A bound from hypervirial identities for a quadratic-plus-quartic potential on the line

(a) A particle on the line has H = −d²/dx² + V with V = x⁴/2 + x²/2 (ħ²/2m = 1). E₀ is its lowest energy. Bound E₀ from below using only the relations between the moments of an eigenstate.
(b) As in (a), with V = 2x⁴ + x²/2.
(c) As in (a), with V = 4x⁴ + x²/2.

Bounds are rounded outwards (lower ones down, upper ones up). Gaps and percentages come from the rounded numbers as printed.

(a) The ground state has no node, so work among even states. By symmetry all formulas are written for x > 0.

In an eigenstate the commutator of H with xⁿ⁺¹ d/dx averages to zero. Eliminating ψ′² by the equation of motion leaves E⟨xⁿ⟩ = ⟨xⁿV + xⁿ⁺¹V′/(2n + 2)⟩ − (n(n − 1)/4)⟨xⁿ⁻²⟩. A combination of these reads E⟨w⟩ = ⟨wU⟩, and if its weight w(x) is positive then E ≥ inf U.

Here
  n = 0: E = ⟨3x⁴/2 + x²⟩
  n = 2: E⟨x²⟩ = ⟨5x⁶/6 + 2x⁴/3 − 1/2⟩
  n = 4: E⟨x⁴⟩ = ⟨7x⁸/10 + 3x⁶/5 − 3x²⟩
The weight w = x⁴ − 8x²/3 + 2 = (x² − 4/3)² + 2/9 gives wU = 7x⁸/10 − 73x⁶/45 + 11x⁴/9 − x² + 4/3, and
  (3x⁴ − 8x² + 6)(U − 2/3) = 21x⁸/10 − 73x⁶/15 + 5x⁴/3 + 7x²/3 = x²(x² − 3/2)²(21x²/10 + 28/27) + 107x⁶/270 + 19x⁴/360 ≥ 0
so E₀ ≥ 2/3 > 0.666.

Upper bound. The mean energy of any trial state is at least E₀. The state ψ = e^(−ax²/2) has ⟨xⁿ⁺²⟩/⟨xⁿ⟩ = (n + 1)/(2a), and kinetic energy a/2. So ⟨H⟩ = a/2 + 3/(8a²) + 1/(4a), which has a minimum near a = 1.29, and a = 4/3 gives E₀ ≤ 2/3 + 27/128 + 3/16 = 409/384 < 1.066.

So 0.666 ≤ E₀ ≤ 1.066, a gap of 38% of the zero-point energy. Numerically (uncertified) E₀ ≈ 1.0542. On the same scale the lower bound misses it by 37%, and the upper by 1.1%.

(b) Here
  n = 0: E = ⟨6x⁴ + x²⟩
  n = 2: E⟨x²⟩ = ⟨10x⁶/3 + 2x⁴/3 − 1/2⟩
  n = 4: E⟨x⁴⟩ = ⟨14x⁸/5 + 3x⁶/5 − 3x²⟩
The weight w = x⁴ − 37x²/20 + 9/10 = (x² − 37/40)² + 71/1600 gives wU = 14x⁸/5 − 167x⁶/30 + 25x⁴/6 − 21x²/10 + 37/40, and
  (20x⁴ − 37x² + 18)(U − 51/50) = 56x⁸ − 334x⁶/3 + 944x⁴/15 − 213x²/50 + 7/50 = 56(x⁴ − 167x²/168 + 1/20)² + 1007x⁴/504 + 98x²/75 ≥ 0
so E₀ ≥ 51/50 = 1.02.

Upper bound. The state ψ = e^(−ax²/2) has ⟨xⁿ⁺²⟩/⟨xⁿ⟩ = (n + 1)/(2a), and kinetic energy a/2. So ⟨H⟩ = a/2 + 3/(2a²) + 1/(4a), which has a minimum near a = 1.91, and a = 2 gives E₀ ≤ 1 + 3/8 + 1/8 = 3/2 = 1.5.

A more flexible state does better. Take ψ = (1 + 3x²/4)φ with φ = e^(−3x²/2), so that ψ′/φ = −9x³/4 − 3x/2. Averaging over the normalized φ², ⟨xⁿ⁺²⟩/⟨xⁿ⟩ = (n + 1)/6, so ⟨x²⟩ = 1/6, ⟨x⁴⟩ = 1/12, ⟨x⁶⟩ = 5/72 and ⟨x⁸⟩ = 35/432. Then
  norm = ⟨9x⁴/16 + 3x²/2 + 1⟩ = 3/64 + 1/4 + 1 = 83/64
  kinetic = ⟨81x⁶/16 + 27x⁴/4 + 9x²/4⟩ = 45/128 + 9/16 + 3/8 = 165/128
  potential = ⟨9x⁸/8 + 105x⁶/32 + 11x⁴/4 + x²/2⟩ = 35/384 + 175/768 + 11/48 + 1/12 = 485/768
and E₀ ≤ (165/128 + 485/768)/(83/64) = 1475/996 < 1.481.

So 1.020 ≤ E₀ ≤ 1.481, a gap of 31% of the zero-point energy. Numerically (uncertified) E₀ ≈ 1.4755. On the same scale the lower bound misses it by 31%, and the upper bounds 1.500 and 1.481 by 1.7% and 0.37%.

(c) Here
  n = 0: E = ⟨12x⁴ + x²⟩
  n = 2: E⟨x²⟩ = ⟨20x⁶/3 + 2x⁴/3 − 1/2⟩
  n = 4: E⟨x⁴⟩ = ⟨28x⁸/5 + 3x⁶/5 − 3x²⟩
The weight w = x⁴ − 3x²/2 + 7/12 = (x² − 3/4)² + 1/48 gives wU = 28x⁸/5 − 47x⁶/5 + 6x⁴ − 29x²/12 + 3/4, and
  (12x⁴ − 18x² + 7)(U − 37/30) = 336x⁸/5 − 564x⁶/5 + 286x⁴/5 − 34x²/5 + 11/30 = (336/5)(x⁴ − 47x²/56 + 1/16)² + 41x⁴/28 + x²/4 + 5/48 ≥ 0
so E₀ ≥ 37/30 > 1.23.

Upper bound. The state ψ = e^(−ax²/2) has ⟨xⁿ⁺²⟩/⟨xⁿ⟩ = (n + 1)/(2a), and kinetic energy a/2. So ⟨H⟩ = a/2 + 3/a² + 1/(4a), which has a minimum near a = 2.36, and a = 5/2 gives E₀ ≤ 5/4 + 12/25 + 1/10 = 183/100 = 1.83.

A more flexible state does better. Take ψ = (1 + x²)φ with φ = e^(−7x²/4), so that ψ′/φ = −7x³/2 − 3x/2. Averaging over the normalized φ², ⟨xⁿ⁺²⟩/⟨xⁿ⟩ = (n + 1)/7, so ⟨x²⟩ = 1/7, ⟨x⁴⟩ = 3/49, ⟨x⁶⟩ = 15/343 and ⟨x⁸⟩ = 15/343. Then
  norm = ⟨x⁴ + 2x² + 1⟩ = 3/49 + 2/7 + 1 = 66/49
  kinetic = ⟨49x⁶/4 + 21x⁴/2 + 9x²/4⟩ = 15/28 + 9/14 + 9/28 = 3/2
  potential = ⟨4x⁸ + 17x⁶/2 + 5x⁴ + x²/2⟩ = 60/343 + 255/686 + 15/49 + 1/14 = 317/343
and E₀ ≤ (3/2 + 317/343)/(66/49) = 1663/924 < 1.80.

So 1.23 ≤ E₀ ≤ 1.80, a gap of 32% of the zero-point energy. Numerically (uncertified) E₀ ≈ 1.795. On the same scale the lower bound misses it by 31%, and the upper bounds 1.83 and 1.80 by 1.9% and 0.28%.